A donor in a parabolic well and a perpendicular magnetic field

The confinement has ω_z = 0.5, and B = 0.2 lies along z. In effective atomic units and without spin, H = ½(p + A)² + 0.125z² − 1/r, with A = (−0.1y, 0.1x, 0). Enclose E, the lowest level with L_z = m = −2 and even parity under z → −z, in the 3D continuum.

Bounds, including intermediate ones, are rounded outwards (lower ones down, upper ones up). Gaps and percentages come from the printed numbers.

In this sector H = H₀ − 1/r with H₀ = ½p² + 0.005ρ² + 0.125z² − 0.2, where ρ² = x² + y². Its transverse frequency is 0.1. Its spectrum in the sector starts at E₀ = 3·0.1 + 0.5·0.5 − 0.2 = 0.35.

Dropping the harmonic terms leaves the Coulomb level n = 3, so E ≥ −1/18 − 0.2. By the diamagnetic inequality, 0.465(p + A)² − 1/r ≥ −0.5/0.93. The rest of H is at least 0.0731, so E ≥ −0.4646. The tangent 0.005ρ² ≥ 0.1519 − 1.155/ρ² turns |m| = 2 into 1.3 and n into 2.3, so dropping the well in z, E ≥ −0.1427. Giving 0.195p² to the attraction puts its level n = 3 at −(1/18)/0.39. Then H₀ − 0.195p² starts at 0.55·√0.61 − 0.2 ≥ 0.2295. Together, E ≥ 0.0870. From above, the trial function r² e^(−λr) with nℓ = 3d has ⟨H⟩ = 0.5λ² − (1/3)λ − 0.2 + 0.31/λ², and λ = 0.98 gives E ≤ 0.2764.

To prove E ≥ ε, show that H − ε has no negative eigenvalue. For a share t of the kinetic energy, write H − ε = [t(p² + λ²)/2 − 1/r] + W. The bracket is diagonal in the Sturmians, which are Coulomb functions with the common exponent λ and ⟨1/r⟩ = 1. Its entries are tλn − 1, with n = radial nodes + ℓ + 1, so only the first few are negative. If W ≥ 0, then W ≥ WP(PWP)⁻¹PW for any projector P (Aronszajn), and with P on a few Sturmians that leaves a finite matrix. For one function φ, with w = ⟨s, Wφ⟩ on each Sturmian s, the determinant changes sign, so that one negative eigenvalue is lifted, if ⟨φ, Wφ⟩ + Σw²/(tλn − 1) < 0. Sturmians left out of a table have w = 0.

Take t = 0.24, λ = 1.2 and ε = 0.106. Then H₀ − 0.12p² starts at 0.55·√0.76 − 0.2 ≥ 0.27947. That is at least ε + tλ²/2 = 0.2788, so W ≥ 0. For the single Sturmian φ with nℓ = 3d,
  Wφ = [2.736/r − 1.026 + 0.005ρ² + 0.125z²]φ.
The table has each operator's element between s and φ at λ = 1. By scaling, w is their sum with the weights −1.026/1.2 = −0.855, 0.005/1.2³ ≈ 0.0028935 and 0.125/1.2³ ≈ 0.072338, plus 2.736 for s = φ.
s (nℓ) | overlap | ρ² | z² | w | tλn − 1 | w²/(tλn − 1)
3d | 3 | 36 | 6 | 0.7092 | −0.136 | −3.698
4d | −√6/2 | −18√6 | −3√6 | 0.3880 | 0.152 | 0.9904
5d | 0 | 36√21/7 | 6√21/7 | 0.3523 | 0.44 | 0.2821
5g | 0 | −30√7/7 | 30√7/7 | 0.7874 | 0.44 | 1.409
6d | 0 | −9√14/7 | −3√14/14 | −0.07192 | 0.728 | 0.007105
6g | 0 | 3√70/7 | −3√70/7 | −0.2490 | 0.728 | 0.08517
The last column and ⟨φ, Wφ⟩ = 0.7092 add up to −0.22 < 0. That lifts the bracket's only negative entry, so E ≥ 0.106.

A mixture φ = Σ c·s does better, at t = 0.25, λ = 1.1 and ε = 0.115. Then H₀ − 0.125p² starts at 0.55·√0.75 − 0.2 ≥ 0.27631. That covers ε + tλ²/2 = 0.26625. With ⟨X⟩ for ⟨s, Xφ⟩ at λ = 1.1,
  w = ⟨s, Wφ⟩ = 0.825·n·c − 0.92⟨1⟩ + 0.005⟨ρ²⟩ + 0.125⟨z²⟩.
s (nℓ) | c | ⟨1⟩ | ⟨ρ²⟩ | ⟨z²⟩ | w | tλn − 1 | w²/(tλn − 1)
3d | 20 | 57.886 | 627.77 | 77.955 | 9.128 | −0.175 | −476.1
4d | −3 | −29.776 | −767.03 | −87.505 | 2.721 | 0.1 | 74.04
5d | −2 | −3.9886 | 284.17 | 26.877 | 0.2000 | 0.375 | 0.11
5g | −3 | −12.20 | −337.3 | 82.99 | 7.536 | 0.375 | 151.4
6d | 0 | 4.454 | 149.4 | 14.35 | −1.557 | 0.65 | 3.730
6g | −1 | −1.142 | 78.09 | 1.997 | −3.259 | 0.65 | 16.34
7d | 0 | 0 | −160.0 | −7.751 | −1.769 | 0.925 | 3.383
7g | 0 | 2.132 | 106.9 | −3.604 | −1.877 | 0.925 | 3.809
7i | 0 | 0 | 53.24 | −53.24 | −6.389 | 0.925 | 44.13
8d | 0 | 0 | 41.356 | −2.3164 | −0.08277 | 1.2 | 0.0057
8g | 0 | 0 | −67.88 | −18.05 | −2.596 | 1.2 | 5.616
8i | 0 | 0 | 33.34 | −33.34 | −4.001 | 1.2 | 13.34
9d | 0 | 0 | −1.379 | 1.379 | 0.1655 | 1.475 | 0.019
9g | 0 | 0 | 11.39 | 7.673 | 1.016 | 1.475 | 0.70
9i | 0 | 0 | −17.37 | 17.37 | 2.084 | 1.475 | 2.944
Here Σ cw = 154.6 and the last column sums to −156.5. Their total is negative, so E ≥ 0.115.

Now P takes all Sturmians with n ≤ N. The upper bound is Rayleigh–Ritz's in the same shells, with its own λ, and both are checked in interval arithmetic.
N | functions | λ | t | lower | upper | gap/binding | seconds, given λ
3 | 1 | 1.2 | 0.24 | 0.106 | 0.28 | 0.77 | 0.01
4 | 2 | 0.95 | 0.313 | 0.113 | 0.26 | 0.65 | 0.01
5 | 4 | 1.3 | 0.204 | 0.1183 | 0.159 | 0.18 | 0.01
7 | 9 | 1.5 | 0.1612 | 0.1221 | 0.1315 | 0.042 | 0.01
9 | 16 | 1.2 | 0.2238 | 0.12338 | 0.1254 | 0.0089 | 0.02
12 | 30 | 1.5 | 0.1602 | 0.123688 | 0.12403 | 0.0015 | 0.02
16 | 56 | 2 | 0.09914 | 0.1237349 | 0.1237479 | 5.7e-5 | 0.03
22 | 110 | 2.5 | 0.06645 | 0.12373751 | 0.123738120 | 2.7e-6 | 0.05
30 | 210 | 2.5 | 0.066 | 0.12373807387 | 0.12373807456 | 3.0e-9 | 0.06
The binding energy obeys 0.22626192544 ≤ E₀ − E ≤ 0.22626192613, and relative gaps use its lower end. The earlier lower bounds fall short of the best upper one by 168% (free atom), 260% (diamagnetic inequality), 118% (tangent), 16% (shared kinetic energy), 7.8% (one-function projection) and 3.9% (mixture). For a host like GaN (mass 0.22, permittivity 9.5) the energy unit is 66.3 meV, so this level lies about 15.0 meV below E₀ at 25.2 T.

Keeping only the lowest angular momenta, at N = 16 and the same λ, with t searched afresh:
max ℓ | its weight in ψ at N = 30 (uncertified) | lower | upper
2 | 0.8525 | 0.093 | 0.25
4 | 0.1231 | 0.1183 | 0.152
6 | 0.0204 | 0.1226 | 0.1302
8 | 0.0033 | 0.12355 | 0.1251
10 | 5.3e-4 | 0.123709 | 0.12401

The best Ritz function's moments (uncertified), with the first trial's in brackets, are ⟨1/r⟩ ≈ 0.251 (0.327), ⟨ρ²⟩ ≈ 20.7 (12.5) and ⟨z²⟩ ≈ 0.968 (2.08).

Other levels, bounded the same way:
sector | level | lower | upper | level − E ≥ | ≤
m = 0, even in z | 1 | −0.40333 | −0.40332 | −0.52707 | −0.52705
m = 0, odd in z | 1 | 0.41856 | 0.41861 | 0.29482 | 0.29488
m = −1, even in z | 1 | 0.02531 | 0.02532 | −0.09843 | −0.09841

Varying B:
B | E₀ | binding at least | at most
0.07 | 0.285 | 0.15051 | 0.15052
0.14 | 0.32 | 0.19590 | 0.19592
0.2 | 0.35 | 0.22626 | 0.22627
0.28 | 0.39 | 0.25995 | 0.25996